Is there a complete gap above band 4 of a square lattice with plane group p4gm?

An atom in the infinite continuum has H = −∇² + V with

V = −6 (sin 2x sin y − sin x sin 2y) + 2 (cos 4x + cos 4y).

Lengths are in units of a/2π and energies of (2πħ/a)²/2m, for a square of side a. Reciprocal vectors G = (h, j) have integer entries, and |G|² = h² + j². Bound Δ = min E₅(k) − max E₄(k), over the whole Brillouin zone of the primitive cell.

Bounds are rounded outwards (lower ones down, upper ones up), and squared distances are rounded up. Percentages and bounds on Δ come from the printed numbers, unless marked “before rounding” or “by slope”.

Term by term V ≥ −(6×2 + 2×2) = −16, and subdividing the cell proves V ≥ v = −12.9. Treated as separate oscillators (uncertified), the wells give Δ ≈ 4.7.

well at (in units of π) | per primitive cell | V | curvatures κ | quanta √(2κ) | lowest level
(0.27, 0.73) | 4 | −12.8 | 50.6, 55.4 | 10.1, 10.5 | −2.5
(0.23, 0.33) | 8 | −4.7 | 7.53, 48.3 | 3.88, 9.83 | 2.2

Symmetry and time reversal leave 1/8 of the zone, a triangle with corners Γ = (0, 0), X = (1/2, 0) and M = (1/2, 1/2), where |k|² ≤ 1/2. Plane waves up to a cutoff give upper bounds. On the rest H(k) ≥ d(G) = (|G| − |k|max)² − 12.9. If every d exceeds 0.5, subtracting Σ V|G⟩⟨G|V/(d − 0.5) over them (Schur) gives a lower matrix, whose levels below 0.5 are lower bounds at every k. Where a coarse search puts the edges, the two matrices give:

G² up to | waves | least d | E₄ at X | E₅ at Γ
2 | 9 | (√4 − 0.707)² − 12.9 ≈ −11.2 | ≤ 0.26, no lower bound | ≤ 1.01, no lower bound
5 | 21 | (√8 − 0.707)² − 12.9 ≈ −8.4 | ≤ −1.71, no lower bound | ≤ 1.01, no lower bound
13 | 45 | (√16 − 0.707)² − 12.9 ≈ −2.1 | ≤ −3.46, no lower bound | ≤ 0.31, no lower bound
29 | 97 | (√32 − 0.707)² − 12.9 ≈ 11.6 | [−4.21, −4.10] | [0.124, 0.150]
53 | 177 | (√58 − 0.707)² − 12.9 ≈ 34.8 | [−4.1566, −4.1545] | [0.13810, 0.13841]
90 | 293 | (√97 − 0.707)² − 12.9 ≈ 70.7 | [−4.15597, −4.15593] | [0.13820, 0.13822]

With 293 waves, the symmetry points and corners show that Δ ≤ 0.14 + 4.16 = 4.3:

k | levels for V = 0 | lower bands, roughly | E₄ | E₅
Γ | 0, 1 (×4) | −4.3, −4.2, −4.2 | [−4.16, −4.15] | [0.13, 0.14]
X | 1/4 (×2), 5/4 (×4) | −4.2, −4.2, −4.2 | [−4.16, −4.15] | [0.32, 0.33]
M | 1/2 (×4), 5/2 (×8) | −4.2, −4.2, −4.2 | [−4.16, −4.15] | [0.37, 0.38]

In between, use that H(k) − |k|² is affine in k. Cut the domain into six cells and freeze the four lowest states of each centre. Their top Ritz value is at least E₄ and convex in k, so the corners prove E₄ ≤ −4.11:

corners | top Ritz value there
Γ, (1/4, 0), (1/8, 1/8) | −4.13, −4.13, −4.14
(1/8, 1/8), (1/4, 0), (1/4, 1/4) | −4.14, −4.13, −4.13
(1/4, 0), X, (1/4, 1/4) | −4.14, −4.11, −4.11
(1/4, 1/4), (3/8, 1/8), (1/2, 1/4) | −4.13, −4.14, −4.13
(1/4, 1/4), (1/2, 1/4), M | −4.11, −4.14, −4.12
(3/8, 1/8), X, (1/2, 1/4) | −4.14, −4.13, −4.13

For E₅, cut the domain afresh, and in each cell add to the lower matrix a large multiple of the projector on the centre's four lowest states. That has rank four, so the least eigenvalue μ is still at most E₅. For any point c, μ − |k − c|² is concave in k, so its least value at the corners bounds the whole cell. With rounded entries this gives E₅ ≥ 0.12:

corners | μ there | c | squared distance to c | least difference
Γ, (1/8, 0), (1/16, 1/16) | 0.13, 0.14, 0.14 | (0.02, 0) | 0.01, 0.02, 0.01 | 0.12
(1/16, 1/16), (1/8, 0), (1/8, 1/8) | 0.14, 0.14, 0.16 | (0.09, 0.03) | 0.01, 0.01, 0.02 | 0.13
(1/8, 0), (1/4, 0), (1/8, 1/8) | 0.14, 0.18, 0.15 | (0.12, 0.02) | 0.01, 0.02, 0.02 | 0.13
(1/8, 1/8), (1/4, 0), (1/4, 1/4) | 0.16, 0.18, 0.22 | (0.15, 0.1) | 0.01, 0.02, 0.04 | 0.15
(1/4, 0), X, (1/4, 1/4) | 0.18, 0.31, 0.21 | (0.25, 0.06) | 0.01, 0.07, 0.04 | 0.17
(1/4, 1/4), X, M | 0.22, 0.30, 0.34 | (0.3, 0.21) | 0.01, 0.09, 0.13 | 0.21

Conversely, E₄ ≥ −4.15581 at (1/4, 1/8), found by the bisection below, and E₅ ≤ 0.13822 at Γ, so Δ ≤ 4.29403. The slack is the distance to that, as a share of its size. Now bisect the worst cell repeatedly, each half keeping its parent's bound if that is better. Here the corner values and distances aren't rounded. For comparison, the last column uses only that √(E + 12.9) has slope at most 1 in k, with at least as many cells.

cells | max E₄ ≤ | min E₅ ≥ | Δ ≥ | slack | time | Δ ≥, by slope
1 + 1 | −4.00 | 0.05 | 4.05 | 5.7% | 65 ms | −0.51
6 + 6 | −4.117 | 0.136 | 4.253 | 0.96% | 0.5 s | 1.98
24 + 24 | −4.1462 | 0.1382 | 4.2844 | 0.22% | 2.0 s | 3.20
100 + 24 | −4.1537 | 0.1382 | 4.2919 | 0.050% | 3.7 s | 3.79
400 + 24 | −4.15549 | 0.13820 | 4.29369 | 0.0079% | 10 s | 4.07

So 4.29369 ≤ Δ ≤ 4.29403, and the gap is complete. Before rounding, the cutoff's uncertainty in the two levels behind the upper bound makes up 7.8% of this interval. Discarding the cells whose bounds rule them out puts the maximum within 0.28 of (1/4, 1/8) and the minimum within 0.004 of Γ, up to symmetry. The oscillator estimate is about 1.1 times the gap.

The same proof at other depths gives:

V scaled by | max E₄ | min E₅ | Δ
0.25 | [0.56, 0.57] | [0.95, 0.96] | [0.38, 0.40]
0.5 | [−0.73, −0.71] | [0.79, 0.80] | [1.50, 1.53]
0.75 | [−2.33, −2.32] | [0.53, 0.54] | [2.85, 2.87]
1 | [−4.15581, −4.15549] | [0.13820, 0.13822] | [4.29369, 4.29403]